The total spin of the ground state of a Heisenberg magnet on an open ladder of three rungs

Site i has spin sᵢ and spin vector Sᵢ (ħ = 1). How large can the total spin of a ground state be, and how much does a larger spin cost?
  (a) H = 2S₁·S₂ + 2S₁·S₃ + 2S₂·S₄ + S₃·S₄ + 2S₃·S₅ + 2S₄·S₆ + 2S₅·S₆, with all spins 1/2
  (b) H = S₁·S₂ + S₁·S₃ + S₂·S₄ + S₃·S₄ + S₃·S₅ + S₄·S₆ + S₅·S₆, with spin 1 on sites 1, 2, 5 and 6; 1/2 on sites 3 and 4
  (c) H = S₁·S₂ + S₁·S₃ + S₂·S₄ + S₃·S₄ + S₃·S₅ + S₄·S₆ + S₅·S₆, with all spins 1/2

Bounds are rounded outwards (lower ones down, upper ones up). Percentages come from the rounded numbers as printed.

(a) First take 3a + 3b − c, where a = (1,2)(3,5)(4,6), b = (1,3)(2,4)(5,6), c = (1,6)(2,5)(3,4) are products of singlets (↑↓ − ↓↑)/√2. Between two of them, Sᵢ·Sⱼ is −3/4 or 3/4 times the overlap if their bonds link i to j in an odd or even number of steps, and otherwise 0. So
  ⟨a|H|a⟩ = (3/4)(−2 − 2 − 2) = −9/2
  ⟨a|b⟩ = 1/4, ⟨a|H|b⟩ = (3/16)(−2 − 2 − 2 − 1 − 2 − 2 − 2) = −39/16
  ⟨a|c⟩ = −1/4, ⟨a|H|c⟩ = (−3/16)(−2 − 2 − 2 − 1 − 2 − 2 − 2) = 39/16
  ⟨b|H|b⟩ = (3/4)(−2 − 2 − 2) = −9/2
  ⟨b|c⟩ = −1/4, ⟨b|H|c⟩ = (−3/16)(−2 − 2 − 2 − 1 − 2 − 2 − 2) = 39/16
  ⟨c|H|c⟩ = (3/4)(−1) = −3/4
and ⟨H⟩ = [9·(−9/2) + 18·(−39/16) − 6·(39/16) + 9·(−9/2) − 6·(39/16) − 3/4]/[9 + 18·(1/4) − 6·(−1/4) + 9 − 6·(−1/4) + 1] = −1239/212 ≤ −5.8443.

If the spins of two groups of sites add up to p ≥ q, the scalar product of their spin vectors is at least −q(p + 1). Two groups of sites whose spins add up to p and q have, at total spin S, a scalar product of at least [S(S+1) − p(p+1) − q(q+1)]/2. When a block's field μ equals one of its allowed values of S, S(S+1)/2 − μS is least there. A multiplet of spin 1 or more has a member with Σᵢ Sᵢᶻ ≥ 1. On it, write H as the sum of the left sides in
  (3/2)[S₁·S₂ − (S₁ + S₂)ᶻ] ≥ (3/2)[(2 − 2·(3/4))/2 − 1] = −9/8
  S₁·S₃ − (S₁ + S₃)ᶻ ≥ (2 − 2·(3/4))/2 − 1 = −3/4
  S₂·S₄ − (S₂ + S₄)ᶻ ≥ −3/4
  S₃·S₅ − (S₃ + S₅)ᶻ ≥ −3/4
  S₄·S₆ − (S₄ + S₆)ᶻ ≥ −3/4
  (3/2)[S₅·S₆ − (S₅ + S₆)ᶻ] ≥ −9/8
  (1/2)S₃·(S₁ + S₅) ≥ −(1/2)·(1/2)·2 = −1/2
  (1/2)S₄·(S₂ + S₆) ≥ −1/2
  (1/2)[(S₁ + S₄)·(S₂ + S₃) − (S₁ + S₂ + S₃ + S₄)ᶻ] ≥ (1/2)[(2 − 2·2)/2 − 1] = −1
  (1/2)[(S₃ + S₆)·(S₄ + S₅) − (S₃ + S₄ + S₅ + S₆)ᶻ] ≥ −1
  3Σᵢ Sᵢᶻ ≥ 3
The shared terms add up: 3/2 + 1/2 = 2 for S₁·S₂, S₅·S₆; −3/2 − 1 − 1/2 + 3 = 0 for S₁ᶻ, S₂ᶻ; 1 + 1/2 + 1/2 = 2 for S₁·S₃, S₂·S₄, S₃·S₅, S₄·S₆; −1 − 1 − 1/2 − 1/2 + 3 = 0 for S₃ᶻ, S₄ᶻ; −1 − 3/2 − 1/2 + 3 = 0 for S₅ᶻ, S₆ᶻ; 1/2 + 1/2 = 1 for S₃·S₄. So its energy is at least −21/4 = −5.25.

Every ground state therefore has spin 0, and reaching spin 1 costs at least −21/4 + 1239/212 = 63/106 ≥ 0.5943. Numerically (uncertified) the two energies are −5.886 and −4.372, so that is 39% of the true cost.

(b) First take the state with
  S₁ + S₄ + S₅ (spin 5/2) and S₂ + S₃ + S₆ (spin 5/2) coupled to spin 0, with scalar product −35/4
In a group of sites at its largest spin p, Sᵢ acts as sᵢ/p times the group's spin, and an inner bond gives sᵢsⱼ. This gives ⟨H⟩ = −7/5 − 7/10 − 7/10 − 7/20 − 7/10 − 7/10 − 7/5 = −5.95.

A multiplet of spin 2 or more has a member with Σᵢ Sᵢᶻ ≥ 2. On it, write H as the sum of the left sides in
  (1/2)[S₁·S₂ − (S₁ + S₂)ᶻ] ≥ −1
  (1/2)[S₅·S₆ − (S₅ + S₆)ᶻ] ≥ −1
  (1/2)S₃·(S₁ + S₅) ≥ −(1/2)·(1/2)·3 = −3/4
  (1/2)S₄·(S₂ + S₆) ≥ −3/4
  (1/2)[(S₁ + S₄)·(S₂ + S₃) − (S₁ + S₂ + S₃ + S₄)ᶻ] ≥ (1/2)[(2 − 2·(15/4))/2 − 1] = −15/8
  (1/2)[(S₃ + S₆)·(S₄ + S₅) − (S₃ + S₄ + S₅ + S₆)ᶻ] ≥ −15/8
  Σᵢ Sᵢᶻ ≥ 2
Here 1/2 + 1/2 = 1 for S₁·S₂, S₅·S₆, S₁·S₃, S₃·S₅, S₂·S₄, S₄·S₆, S₃·S₄; −1/2 − 1/2 + 1 = 0 for S₁ᶻ, S₂ᶻ, S₅ᶻ, S₆ᶻ, S₄ᶻ, S₃ᶻ. So its energy is at least −21/4 = −5.25.

Every ground state therefore has spin at most 1, and reaching spin 2 costs at least −21/4 + 119/20 = 7/10 = 0.7. Numerically the two energies are −6.468 and −4.332, so that is 33% of the true cost.

(c) First take 3a + 3b + 3c − d, where a = (1,2)(3,4)(5,6), b = (1,2)(3,5)(4,6), c = (1,3)(2,4)(5,6), d = (1,5)(2,6)(3,4). Between two of them, Sᵢ·Sⱼ is −3/4 or 3/4 times the overlap if their bonds link i to j in an odd or even number of steps, and otherwise 0. So
  ⟨a|H|a⟩ = (3/4)(−1 − 1 − 1) = −9/4
  ⟨a|b⟩ = 1/2, ⟨a|H|b⟩ = (3/8)(−1 − 1 − 1 − 1 − 1) = −15/8
  ⟨a|c⟩ = 1/2, ⟨a|H|c⟩ = (3/8)(−1 − 1 − 1 − 1 − 1) = −15/8
  ⟨a|d⟩ = 1/2, ⟨a|H|d⟩ = (3/8)(−1 − 1 − 1) = −9/8
  ⟨b|H|b⟩ = (3/4)(−1 − 1 − 1) = −9/4
  ⟨b|c⟩ = 1/4, ⟨b|H|c⟩ = (3/16)(−1 − 1 − 1 − 1 − 1 − 1 − 1) = −21/16
  ⟨b|d⟩ = 1/4, ⟨b|H|d⟩ = (3/16)(−1 + 1 + 1 − 1 − 1 − 1 − 1) = −9/16
  ⟨c|H|c⟩ = (3/4)(−1 − 1 − 1) = −9/4
  ⟨c|d⟩ = 1/4, ⟨c|H|d⟩ = (3/16)(−1 − 1 − 1 − 1 + 1 + 1 − 1) = −9/16
  ⟨d|H|d⟩ = (3/4)(−1) = −3/4
and ⟨H⟩ = [9·(−9/4) + 18·(−15/8) + 18·(−15/8) − 6·(−9/8) + 9·(−9/4) + 18·(−21/16) − 6·(−9/16) + 9·(−9/4) − 6·(−9/16) − 3/4]/[9 + 18·(1/2) + 18·(1/2) − 6·(1/2) + 9 + 18·(1/4) − 6·(1/4) + 9 − 6·(1/4) + 1] = −1113/356 ≤ −3.1264.

A multiplet of spin 1 or more has a member with Σᵢ Sᵢᶻ ≥ 1. On it, write H as the sum of the left sides in
  (1/2)[S₁·S₂ − (S₁ + S₂)ᶻ] ≥ (1/2)[(2 − 2·(3/4))/2 − 1] = −3/8
  (1/2)[S₅·S₆ − (S₅ + S₆)ᶻ] ≥ −3/8
  (1/2)S₃·(S₁ + S₅) ≥ −1/2
  (1/2)S₄·(S₂ + S₆) ≥ −1/2
  (1/2)[(S₁ + S₄)·(S₂ + S₃) − (S₁ + S₂ + S₃ + S₄)ᶻ] ≥ −1
  (1/2)[(S₃ + S₆)·(S₄ + S₅) − (S₃ + S₄ + S₅ + S₆)ᶻ] ≥ −1
  Σᵢ Sᵢᶻ ≥ 1
Here 1/2 + 1/2 = 1 for S₁·S₂, S₅·S₆, S₁·S₃, S₃·S₅, S₂·S₄, S₄·S₆, S₃·S₄; −1/2 − 1/2 + 1 = 0 for S₁ᶻ, S₂ᶻ, S₅ᶻ, S₆ᶻ, S₄ᶻ, S₃ᶻ. So its energy is at least −11/4 = −2.75.

Every ground state therefore has spin 0, and reaching spin 1 costs at least −11/4 + 1113/356 = 67/178 ≥ 0.3764. Numerically the two energies are −3.129 and −2.310, so that is 46% of the true cost.